The ground-state spin of Mn₇ as a ring of 6 with one edge capped

All 7 sites are Mn³⁺ (s = 2). H = Σ J Sᵢ·Sⱼ over 8 bonds (model values, cm⁻¹):
J = 20 on 1–2, 1–6, 2–3, 3–4, 4–5, 5–6
J = 4 on 1–7, 2–7
Without diagonalizing, which total spin from 0 to 14 has the least energy E(S)? M is the total Sᶻ.

Bounds are rounded outwards (lower ones down, upper ones up) unless marked “about”. Differences and the percentage come from the printed bounds.

Lieb–Mattis fails on the loop 1–2–7–1, with its 3 antiferromagnetic bonds. A best collinear state turns 2, 4, 6 down and frustrates 1–7, for an energy −512 + 2×16 = −480 and |M| = 2.

S(A) sums the spins on the sites A, and a ⊗ b → c gives the sizes of two spins and of their sum. In a coupled state Sᵢ acts as gᵢS(A) (projection theorem), with g = 1 at first. Joining A to B adds the energy K times the product S(A)·S(B), where K = Σ J gᵢgⱼ over the bonds between them:
  Align S(2,6) to 4: g = 1/2.
  Align S(3,5) to 4: g = 1/2.
  S(3,5) with S₄, 4 ⊗ 2 → 2: product (6 − 20 − 6)/2 = −10, K = 2×20×(1/2) = 20, energy −200; g scales by (20 − 10)/6 = 5/3 and −2/3.
  S₁ with S(3,4,5), 2 ⊗ 2 → 4: product (20 − 6 − 6)/2 = 4, K = 0, energy 0; g scales by 1/2 and 1/2.
  S(1,3,4,5) with S(2,6), 4 ⊗ 4 → 0: product (0 − 20 − 20)/2 = −20, K = 2×20×(1/2)×(1/2) + 2×20×(5/12)×(1/2) = 55/3, energy −1100/3.
So min E ≤ −200 − 1100/3 = −1700/3, with S = 2 carried by S₇. A matrix-product state certifies E(2) ≤ −584.18. Any sector with a lower bound above that is out.

Split H − 80M into solvable pieces, whose minima add up to a lower bound. M′ is a piece's own M:
  16 S₁·S₂ − 24M′ is least at 2 ⊗ 2 → 1: 16×(−5) − 24×1 = −104
  20 S₁·S₆ − 40M′ is least at 2 ⊗ 2 → 1: 20×(−5) − 40×1 = −140; likewise S₂·S₃
  20 S₃·S₄ − 40M′ is least at 2 ⊗ 2 → 1: 20×(−5) − 40×1 = −140; likewise S₅·S₆
  20 S₄·S₅ − 40M′ is least at 2 ⊗ 2 → 1: 20×(−5) − 40×1 = −140
  2 S(1,2,7)² − 16M′ is least at spin 3: 2×12 − 16×3 = −24
Bonds in several pieces get their full J: 16 + 4 = 20 on 1–2 (and bonds equivalent by symmetry). The pieces' fields total 40 + 24 + 16 = 80 on 1, 2; 2×40 = 80 on 3, 4, 5, 6; 16 on 7. The field missing on single spins costs at most 64×2 = 128. Subtract the squares' s(s+1) terms, 36. The sum is −104 − 2×140 − 2×140 − 140 − 24 − 128 − 36 = −992, so at M = S, E(S) ≥ −992 + 80S. That reaches −584.18 at S ≈ 5.10, and excludes S ≥ 6.

A moment bound minimizes ⟨H⟩ requiring only ⟨O†O⟩ ≥ 0 for spin polynomials O of a given degree (at degree 3, scalars and vectors on connected sites), and that S² acts as S(S+1) in the moments used. Optimality adds two facts about a sector's lowest state: ⟨[H, Sᵢ·Sⱼ×Sₖ]⟩ = 0, and ⟨[O, [H, O]]⟩ ≥ 0 for O = Σ c Sᵢ·Sⱼ. Certified bounds on E(S) (costs are for S = 2), with a dash where one wasn't run:
S | multiplets | degree 1 (12 moments, <0.1 s) ≥ | degree 2 (135, <0.1 s) ≥ | + optimality (135, <0.1 s) ≥ | + degree 3 (429, 0.3 s) ≥ | trial ≤
0 | 260 | −689.54 | −553.88 | – | – | –
1 | 735 | −717.83 | −576.99 | −576.48 | −575.15 | −574.88
2 | 1085 | −721.60 | −586.17 | −585.62 | −584.31 | −584.18
3 | 1260 | −711.41 | −569.95 | −569.42 | −568.00 | −567.66
4 | 1260 | −687.67 | −539.95 | – | – | –
5 | 1120 | −650.49 | −496.23 | – | – | –
The spins not listed are already excluded.

Degree 1 removes none; degree 2 removes S = 0, 1, 3, 4 and 5. E(2) is enclosed to 0.13 cm⁻¹ (0.022% of 584.18). So the ground state has S = 2, as the collinear state suggests. The lowest level of another spin lies between −575.15 + 584.18 = 9.03 and −574.88 + 584.31 = 9.43 cm⁻¹ higher. In H − hM, no higher spin crosses before h = −568 + 584.18 = 16.18 cm⁻¹, about 17 T at g = 2 (0.9337 cm⁻¹ per tesla).

Uncertified mean ⟨Sᶻᵢ⟩ at M = S = 2 in the last relaxation (trial state in brackets): −0.08 (−0.07) on {1,2}, 0.08 (0.08) on {3,6}, −0.002 (−0.001) on {4,5}, 2.00 (2.00) on {7}. Over all sites they add up to M, apart from rounding.